The Hartree–Fock weight in H₃CS⁻, from energy moments

H₃CS⁻ has C–S in that order along the threefold axis z, and one H in the yz plane. It has C–H = 1.12 Å, C–S = 1.83 Å and ∠HCS = 114°. Ĥ is the Coulomb Hamiltonian of 14 electrons (12 more are frozen) in 10 orbitals: 5a₁² 6a₁² 2e⁴ 7a₁² 3e⁴ of Hartree–Fock (RHF) in aug-cc-pVDZ, and the lowest 3 of the 4 virtual combinations closest to the STO-3G space. Its rounded integrals define a finite-basis problem, not the continuum one. Energies are in mEh, with totals counted from E(RHF) = −437.151 Eh. The Fock levels are 5a₁ −776 (47% on C), 6a₁ −581 (63% on S), 2e −358 (50% on C), 7a₁ −239 (56% on S), 3e −85 (95% on S), 8a₁ 632 (56% on S) and 4e 806. Percentages are uncertified weights of orbitals on sets of like atoms and, below, of vectors in excitations i → a of the RHF determinant (only the largest are listed).

ψ is the lowest of 2528 ¹A′ states (in Cs), with energy E₀. Bound w = |⟨Φ|ψ⟩|², for the RHF determinant Φ, from its Lanczos coefficients a_k (diagonal) and b_k, which encode its energy moments, and a sharp floor under the second level. Bounds are rounded outwards. Widths are taken from the printed bounds; other table entries, intermediate steps and diagnostics use unrounded values.

As exceptions, (V/D)², the share of the variance and the share of the slack come from the printed numbers.

The second ¹A′ level (95% 3e → 8a₁), rounded down, is β = 322. A verified Cholesky factorization of Ĥ − β plus a rank-one term proves that only ψ lies below it (this step needs the whole matrix, and is not timed below). So w is Φ's whole weight below 322. These are the heaviest excitations in ψ, each with the norm V and mean energy D of its part of ĤΦ, and the first-order weight (V/D)² (all uncertified):
excitation | coupling V | energy D | (V/D)² | weight in ψ
2e² → 4e² | 186 | 1681 | 0.012 | 0.012
7a₁² → 8a₁² | 106 | 1113 | 0.0091 | 0.0077
2e 7a₁ → 8a₁ 4e | 99 | 1596 | 0.0038 | 0.0028
5a₁ 2e → 8a₁ 4e | 92 | 1995 | 0.0021 | 0.0022
5a₁ 7a₁ → 8a₁² | 60 | 1636 | 0.0013 | 0.0017

Their V² make up 78% of the variance, b₁² = 294.45². With a₁ = 0, Cantelli's inequality gives w ≥ 322²/(322² + 294.45²) ≈ 0.544. Next, a₂ = 1763.88, so the Ritz values are 881.94 ∓ √(881.94² + 294.45²) = −47.86 and 1811.74. As E₀ is below the first, averaging (Ĥ − 1811.74)² in Φ gives w ≤ (294.45² + 1811.74²)/1859.60² ≈ 0.975 (Gauss). For the other side, the pivots of the Lanczos matrix minus β start from d₁ = −322, with d₂ = 1763.88 − 322 + 294.45²/322 = 1711.1. Closing the chain with a* = β + b₂²/d₂ = 322 + 543.91²/1711.1 = 494.9 makes β an eigenvalue, with the levels −66.5, 322 and 2003.3 (Gauss–Radau) and the lowest eigenvector (1, −0.2259, 0.2189). No spectrum with these moments has less weight below β (Chebyshev–Markov–Stieltjes), so w ≥ 1/(1 + 0.2259² + 0.2189²) ≈ 0.909.

Repeating this for 8 steps (53 ms to find a_k and b_k), the lowest levels also enclose E₀ (Lehmann, Ritz). The last column uses the uncertified w = 0.96755:
k | a_k | b_k | d_k | a* | E₀ ≥ | E₀ ≤ | w ≥ | w ≤ | width/(1 − w)
1 | 0 | 294 | −322 | 53 | −269.3 | 0 | 0.544 | 1 | 14
2 | 1764 | 544 | 1711 | 495 | −66.6 | −47.8 | 0.909 | 0.975 | 2.0
3 | 2525 | 1085 | 2030 | 902 | −54.3 | −50.9 | 0.955 | 0.970 | 0.46
4 | 2768 | 1084 | 1867 | 952 | −52.31 | −51.65 | 0.9645 | 0.9681 | 0.11
5 | 3627 | 1506 | 2675 | 1170 | −51.91 | −51.75 | 0.96680 | 0.96770 | 0.028
6 | 3651 | 1622 | 2482 | 1382 | −51.821 | −51.781 | 0.96732 | 0.96760 | 0.0086
7 | 4371 | 2086 | 2989 | 1778 | −51.800 | −51.787 | 0.967472 | 0.967568 | 0.0030
8 | 4957 | 2320 | 3179 | 2015 | −51.7937 | −51.7892 | 0.967519 | 0.967557 | 0.0012

At k = 3, 84% of the slack is in the lower bound, whose spectrum puts 0.018 at 322. The true second level has no weight, and the heaviest excited levels have 0.0034 at 1064 (37% 7a₁² → 8a₁²), 0.0021 at 1172 (49% 2e 3e → 4e²) and 0.0028 at 1648 (39% 2e² → 4e²), uncertified. Lowering β to 135 or 23 would leave w ≥ 0.924 or 0.765. Knowing E₀ = −51.79 would give Eckart's w ≥ 322/373.79 ≈ 0.861, and Gordon's w ≤ 1/(1 + (51.79/294.45)²) ≈ 0.970, and then [0.9599, 0.9681] at k = 2, [0.9660, 0.9677] at k = 3 and [0.96728, 0.96757] at k = 4.

Varying C–S, with new orbitals each time:
C–S | b₁ | a₂ | b₂ | β | w ≥ (Cantelli) | w at k = 2 | w later | heaviest excitation
1.60 Å | 296 | 1944 | 558 | 495 | 0.735 | [0.947, 0.979] | [0.9725, 0.9739] at k = 4 | 1.0% 2e² → 4e²
1.83 Å | 294 | 1764 | 544 | 322 | 0.544 | [0.909, 0.975] | [0.9645, 0.9681] at k = 4 | 1.2% 2e² → 4e²
2.10 Å | 295 | 1623 | 587 | 185 | 0.282 | [0.799, 0.970] | [0.9539, 0.9554] at k = 6 | 1.9% 7a₁² → 8a₁²
2.50 Å | 294 | 1511 | 647 | 69 | 0.052 | [0.480, 0.966] | [0.9241, 0.9272] at k = 8 | 4.6% 7a₁² → 8a₁²
2.90 Å | 291 | 1470 | 669 | 14 | 0.002 | [0.203, 0.966] | [0.8903, 0.8926] at k = 11 | 7.2% 7a₁² → 8a₁²

So w falls at each step from 1.60 Å to 2.90 Å.